Building a superpotential for a Coulomb, logarithmic and linear potential for charmonium, one function at a time

In the continuum in three dimensions, H = −0.625∇² + V(r), in GeV and GeV⁻¹, for two quarks of mass 1.6, with V(r) = −0.25/r + 0.4 ln r + 0.1r. Bound the lowest level E with ℓ = 0 and with ℓ = 1 by factorizing H. Errors are relative to the kinetic energy.

Bounds are rounded outwards (lower ones down, upper ones up). Errors come from the printed numbers, unless stated otherwise.

For ℓ = 0 and any φ(r), let A = d/dr − 1/r + φ. On reduced radial functions H = 0.625A†A + L, where L = V + 0.625(φ′ + 2φ/r − φ²), so E ≥ inf L (Barta), as A†A ≥ 0. If the solution of Au = 0 has a finite norm and energy, it gives the upper bound ⟨L⟩. Maximizing inf L is a convex problem. Of 32 candidate terms, each step adds the one that does best and can be rounded and proved in interval arithmetic, with near ties going to the shorter formula. A few of the others, picked by rank, are compared with it, using unrounded and uncertified optima. The tables give each step's bounds, L at a few radii, and the time to round and prove the lower bound. Errors are measured from the middle of the node count's interval.

1. Alone, √(2 + r) leaves an error of 18%. Using a constant instead would make it 2.0 times as large, and using 1/(5 + r) instead would make it 3.1 times as large. With φ = 0.4√(2 + r), L = −0.25/r − 0.2 + 0.5√(2 + r)/r + 0.4 ln r + 0.125/√(2 + r) ≥ 0.479, tightest at r ≈ 1.2. Here u = r exp(−4(2 + r)^(3/2)/15).
2. Adding r e^(−0.2r) removes 89% of the error. That gain would be 95% as large with r/√(4 + r²), 2.1% with a constant and under 1% with 1/r. With φ = 0.25√(2 + r) + 0.249r e^(−0.2r), L = −0.25/r − 0.078125 + 0.0609375r + 0.3125√(2 + r)/r + 0.4 ln r − 0.0778125r√(2 + r)e^(−0.2r) + 0.078125/√(2 + r) + 0.466875e^(−0.2r) − 0.031125r e^(−0.2r) − 0.038750625r²e^(−0.4r) ≥ 0.5389, tightest at r ≈ 0.85 and 2.5. Here u = r exp(−(2 + r)^(3/2)/6 + 6.225e^(−0.2r) + 1.245r e^(−0.2r)).
3. Adding 1/(0.5 + r) removes 75% of the error. That gain would be 58% as large with r e^(−0.04r²), 27% with r e^(−2r) and under 1% with 1/r. With φ = 0.345√(2 + r) + 0.1427r e^(−0.2r) − 0.1345/(0.5 + r), φ′ = 0.1725/√(2 + r) + 0.02854(5 − r)e^(−0.2r) + 0.538/(1 + 2r)² and L ≥ 0.5446, tightest at r ≈ 0.71 and 2.1.
4. Adding 1/(2 + r) removes 58% of the error. That gain would be 98% as large with √(0.5 + r). With φ = 0.4√(2 + r) + 0.093r e^(−0.2r) − 0.132/(0.5 + r) − 0.1663/(2 + r), φ′ = 0.2/√(2 + r) + 0.0186(5 − r)e^(−0.2r) + 0.528/(1 + 2r)² + 0.1663/(2 + r)² and L ≥ 0.54568, tightest at r ≈ 0.83 and 2.4.
5. Adding r e^(−0.04r²) removes 53% of the error. That gain would be 83% as large with a constant. With φ = 0.4√(2 + r) + 0.146r e^(−0.2r) − 0.113/(0.5 + r) − 0.2278/(2 + r) − 0.03665r e^(−0.04r²), φ′ = 0.2/√(2 + r) + 0.0292(5 − r)e^(−0.2r) + 0.452/(1 + 2r)² + 0.2278/(2 + r)² + 0.001466(2r² − 25)e^(−0.04r²) and L ≥ 0.5461, tightest at r ≈ 0.56, 2.0 and 5.7.

A validated node count gives 0.546471834 < E < 0.546471835, with a kinetic energy near 0.385.
step | lower | error | upper | error | L(0.3) | L(0.9) | L(1.7) | L(2.7) | L(5) | time
1 | 0.479 | 18% | 0.5503 | 0.99% | 1.095 | 0.500 | 0.496 | 0.564 | 0.706 | 10 ms
2 | 0.5389 | 2.0% | 0.54667 | 0.051% | 0.6510 | 0.5390 | 0.5417 | 0.5398 | 0.6199 | 40 ms
3 | 0.5446 | 0.49% | 0.546527 | 0.014% | 0.5463 | 0.5449 | 0.5449 | 0.5462 | 0.5973 | 80 ms
4 | 0.54568 | 0.21% | 0.5464800 | 0.0021% | 0.54803 | 0.54573 | 0.54611 | 0.54586 | 0.5686 | 90 ms
5 | 0.5461 | 0.097% | 0.54647200 | 0.000043% | 0.54719 | 0.54636 | 0.54619 | 0.54655 | 0.54672 | 0.2 s

Refitting without one term multiplies the final unrounded error by 23 (√(2 + r)), 6.0 (r e^(−0.2r)), 9.0 (1/(0.5 + r)), 4.9 (1/(2 + r)) and 2.1 (r e^(−0.04r²)). At step 3 the dual optimum (uncertified), the lowest-energy distribution that these terms can't rule out, puts probabilities 0.009, 0.224 and 0.767 at r ≈ 0.156, 0.691 and 2.06. Its ⟨r⟩ ≈ 1.74 and ⟨V⟩ ≈ 0.167 compare with the true 1.77 and 0.162.

For ℓ = 1, L = V + 0.625(φ′ + 4φ/r − φ²).

1. Alone, √(1 + r) leaves an error of 6.4%. Using a constant instead would make it 3.6 times as large, and using 1/(10 + r) instead would make it 5.2 times as large. With φ = 0.4√(1 + r), L = −0.25/r − 0.1 + √(1 + r)/r + 0.4 ln r + 0.125/√(1 + r) ≥ 0.981, tightest at r ≈ 2.5. Here u = r² exp(−4(1 + r)^(3/2)/15).
2. Adding r e^(−0.1r) removes 92% of the error. That gain would be 99% as large with r/√(25 + r²). With φ = 0.25√(1 + r) + 0.1366r e^(−0.1r), L = −0.25/r − 0.0390625 + 0.0609375r + 0.625√(1 + r)/r + 0.4 ln r − 0.0426875r√(1 + r)e^(−0.1r) + 0.426875e^(−0.1r) − 0.0085375r e^(−0.1r) + 0.078125/√(1 + r) − 0.011662225r²e^(−0.2r) ≥ 1.0044, tightest at r ≈ 1.8 and 4.2. Here u = r² exp(−(1 + r)^(3/2)/6 + 13.66e^(−0.1r) + 1.366r e^(−0.1r)).
3. Adding 1/(1 + r) removes 94% of the error. That gain would be 64% as large with r e^(−0.25r²). With φ = 0.393√(1 + r) + 0.03715r e^(−0.1r) − 0.2678/(1 + r), φ′ = 0.1965/√(1 + r) + 0.003715(10 − r)e^(−0.1r) + 0.2678/(1 + r)² and L ≥ 1.00639, tightest at r ≈ 1.9 and 3.6.

A validated node count gives 1.006527973 < E < 1.006527974, with a kinetic energy near 0.398.
step | lower | error | upper | error | L(0.8) | L(1.9) | L(2.9) | L(4.1) | L(6) | time
1 | 0.981 | 6.4% | 1.0077 | 0.29% | 1.268 | 0.995 | 0.984 | 1.010 | 1.063 | 10 ms
2 | 1.0044 | 0.53% | 1.006557 | 0.0073% | 1.0534 | 1.0045 | 1.0056 | 1.0045 | 1.0145 | 40 ms
3 | 1.00639 | 0.035% | 1.00652850 | 0.00013% | 1.00668 | 1.00639 | 1.00642 | 1.00645 | 1.00884 | 90 ms

At step 3 the dual optimum (uncertified), the lowest-energy distribution that these terms can't rule out, puts probabilities 0.012, 0.351 and 0.637 at r ≈ 0.548, 1.81 and 3.65. Its ⟨r⟩ ≈ 2.97 and ⟨V⟩ ≈ 0.609 compare with the true 2.98 and 0.608.

These factorizations alone put the excitation energy between 0.45991 and 0.46043.